Bose–Hubbard model on the breathing kagome lattice at fixed chemical potential: moment bootstrap

Each site of the infinite breathing kagome lattice (up and down triangles share corners) holds any number of bosons, n = b†b. A site has 2 up bonds and 2 down bonds.
H = −Σ_up (b_i†b_j + h.c.) − ½ Σ_down (b_i†b_j + h.c.) + 2 Σ n_i(n_i − 1) + ½ Σ n_i.
Bound e, the lowest energy per site over all particle numbers.

Bounds and proved ranges are rounded outwards (lower ends down, upper ends up). Gaps come from the rounded bounds.

For a first lower bound, dropping (b_i − b_j)†(b_i − b_j) ≥ 0 from every bond leaves 2n(n − 1) − (5/2)n on each site. For n = 0, 1, 2, … this convex function starts 0, −5/2, −1, 9/2, so e ≥ −5/2.

Trial states give the upper bounds −1.138 from a mean-field product with ⟨n⟩ = 0.86 and |⟨b⟩| = 0.87; −1.192 from a product of clusters of 3 sites.

The bootstrap works with the moments of a large periodic lattice's ground state, which stays a ground state when averaged over the space group, complex conjugation and the global phase. Let 1 be a neighbour of site 0 across an up bond and 2 be a neighbour across a down bond, and average over the choices. Then
e = ½⟨n⟩ + 2⟨b†²b²⟩ − 2⟨b₀†b₁⟩ − ⟨b₀†b₂⟩.
Minimizing this under constraints that the ground state obeys gives a lower bound. For any operators O, the matrix ⟨O†O′⟩ is positive (positivity), and ⟨[H, O]⟩ = 0 (stationarity). As no O can lower the energy, the matrix G(O, O′) = ½⟨O†[H, O′] + O′†[H, O]⟩ is positive too (stability). For example,
G(b, b) = −½⟨n⟩ − 4⟨b†²b²⟩ + 2⟨b₀†b₁⟩ + ⟨b₀†b₂⟩
G(b†, b†) = 1/2 + (17/2)⟨n⟩ + 4⟨b†²b²⟩ − 2⟨b₀†b₁⟩ − ⟨b₀†b₂⟩
G(n, n) = 2⟨b₀†b₁⟩ + ⟨b₀†b₂⟩
G(b², b²) = −5⟨b†²b²⟩ − 8⟨b†³b³⟩ + 4⟨b₀†²b₀b₁⟩ + 2⟨b₀†²b₀b₂⟩
G(b†b², b†b²) = −(9/2)⟨b†²b²⟩ − (25/2)⟨b†³b³⟩ − 4⟨b†⁴b⁴⟩ + 4⟨b₀†²b₀b₁⟩ + 2⟨b₀†²b₀b₂⟩ + 2⟨b₀†³b₀²b₁⟩ + ⟨b₀†³b₀²b₂⟩
G(b†², b†²) = 10 + 68⟨n⟩ + 53⟨b†²b²⟩ + 8⟨b†³b³⟩ − 8⟨b₀†b₁⟩ − 4⟨b₀†b₂⟩ − 4⟨b₀†²b₀b₁⟩ − 2⟨b₀†²b₀b₂⟩
G(b, b†b²) = −(9/2)⟨b†²b²⟩ − 4⟨b†³b³⟩ + 2⟨b₀†²b₀b₁⟩ + ⟨b₀†²b₀b₂⟩

The first rung is positivity for the operators 1, b₀², b₀³, and b, b† and n on site 0 and its 4 neighbours. Later rungs add stationarity and stability, which grow with the moments in use, and these groups of operators with their adjoints (not counting any that the first rung has):
hops (8 operators): b_i†b_j, n_j on bonds at site 0
far (44 operators): b within three steps
two-step (28 operators): b_i†b_k for two-step paths that contain site 0, other than the hops
cubics (42 operators): b_i, n_i b_i, n_i b_j, b_i†b_j² on the hops' bonds
pairs (17 operators): b_i², b_i b_j there
quartics (25 operators): b_i†²b_i², b_i†²b_i b_j, n_i n_j there
integers: ⟨O†(n₀ − m)(n₀ − m − 1)O′⟩ is positive, for m = 0…3 and O of degree 2 or less
Each dual certificate is checked in interval arithmetic. Its residual is controlled by a priori bounds ⟨b†ᵏbᵏ⟩ ≤ 1.7, 1.3, 1.4, 1.8, … for k = 1, 2, …, which follow from G(bᵏ, bᵏ) ≥ 0.

Each row keeps the earlier constraints. Where there was a choice, the first column shows the gap that each candidate would leave, and the best was taken. Gaps to −1.192 are relative to the size of the best trial state's hopping energy, which is 2.34.
gap if added | added | moments | largest matrix | e ≥ | gap | seconds (other candidates excluded)
– | first rung | 11 | 6 | −2.532 | 57% | 0.02
– | stationarity and stability | 22 | 6 | −2.532 | 57% | 0.03
hops 11%, far 57%, two-step 19%, cubics 10%, pairs 57%, quartics 50%, integers 56% | cubics | 108 | 26 | −1.435 | 10% | 0.08
hops 7.2%, far 9.0%, two-step 7.5%, pairs 8.8%, quartics 7.5%, integers 7.6% | hops | 156 | 26 | −1.361 | 7.2% | 0.1
far 6.8%, two-step 5.7%, pairs 6.6%, quartics 5.8%, integers 6.5% | two-step | 272 | 42 | −1.325 | 5.7% | 0.2
far 5.0%, pairs 4.9%, quartics 3.8%, integers 4.4% | quartics | 842 | 67 | −1.280 | 3.8% | 2
far 3.0%, pairs 3.7%, integers 3.7% | far | 1541 | 67 | −1.263 | 3.0% | 6
pairs 2.9%, integers 2.9% | integers | 1563 | 67 | −1.261 | 2.9% | 6
– | pairs | 1563 | 67 | −1.260 | 2.9% | 8
The last rung has 215 stationarity equations. Its gap is 6.5% without stability, 4.4%* without quartics, 4.2% without cubics, 4.0% without two-step, 3.7% without far, 3.6% without hops, 3.0% without stationarity and still 2.9% without integers or without pairs. An asterisk means that the solver stalled short of the optimum, and the entry is the best that was certified with those constraints or some of them.

Some optimal moments of the first and last rungs follow. They are uncertified, and quantities at an optimum use their unrounded values. Extremizing a moment on the last rung, with the energy held below the best trial state's, proves a range for it. A dash marks a first-rung moment that isn't in e, or a range that wasn't calculated.
moment | first rung | last rung | proved range
⟨n⟩ | 1.12 | 0.89 | 0.79 to 0.98
⟨b†²b²⟩ | 0.14 | 0.35 | 0.25 to 0.43
⟨b₀†b₁⟩ | 1.12 | 0.81 | 0.71 to 0.88
⟨b₀†b₂⟩ | 1.125 | 0.772 | –
⟨n₀n₁⟩ | – | 0.694 | –
⟨b†³b³⟩ | – | 0.062 | –
At the last optimum, G(b, b†b²)² ≤ G(b, b) G(b†b², b†b²) reads 0.408² ≤ 0.568 × 0.792. The density is strictly between 0 and 1, which excludes a Mott insulator of integer filling. Maximizing e under the same constraints, with no trial state, gives e ≤ −0.237. In all, −1.260 ≤ e ≤ −1.192. Fitted to the last rung's moments, the operator A ≈ b₀ + 0.67n₀b₀ − 0.44 Σ_up b_j − 0.19 Σ_down b_j + 0.012n₀ Σ_up b_j + 0.012n₀ Σ_down b_j − 0.13 Σ_up n_j b_j − 0.017 Σ_down n_j b_j has ⟨A†A⟩ = 0.00079 before rounding, against 0.89 for its first term alone, so its square is a nearly tight constraint.

With stationarity, stability, cubics, hops and two-step added, at other chemical potentials:
coefficient of Σ n | e ≥ | trial state's e | ⟨n⟩
5/2 | −0.091 | −0.057 | 0.11 to 0.38
3/2 | −0.552 | −0.464 | 0.38 to 0.75
−1/2 | −2.37 | −2.20 | 0.88 to 1.31
−3/2 | −3.67 | −3.48 | 1.15 to 1.58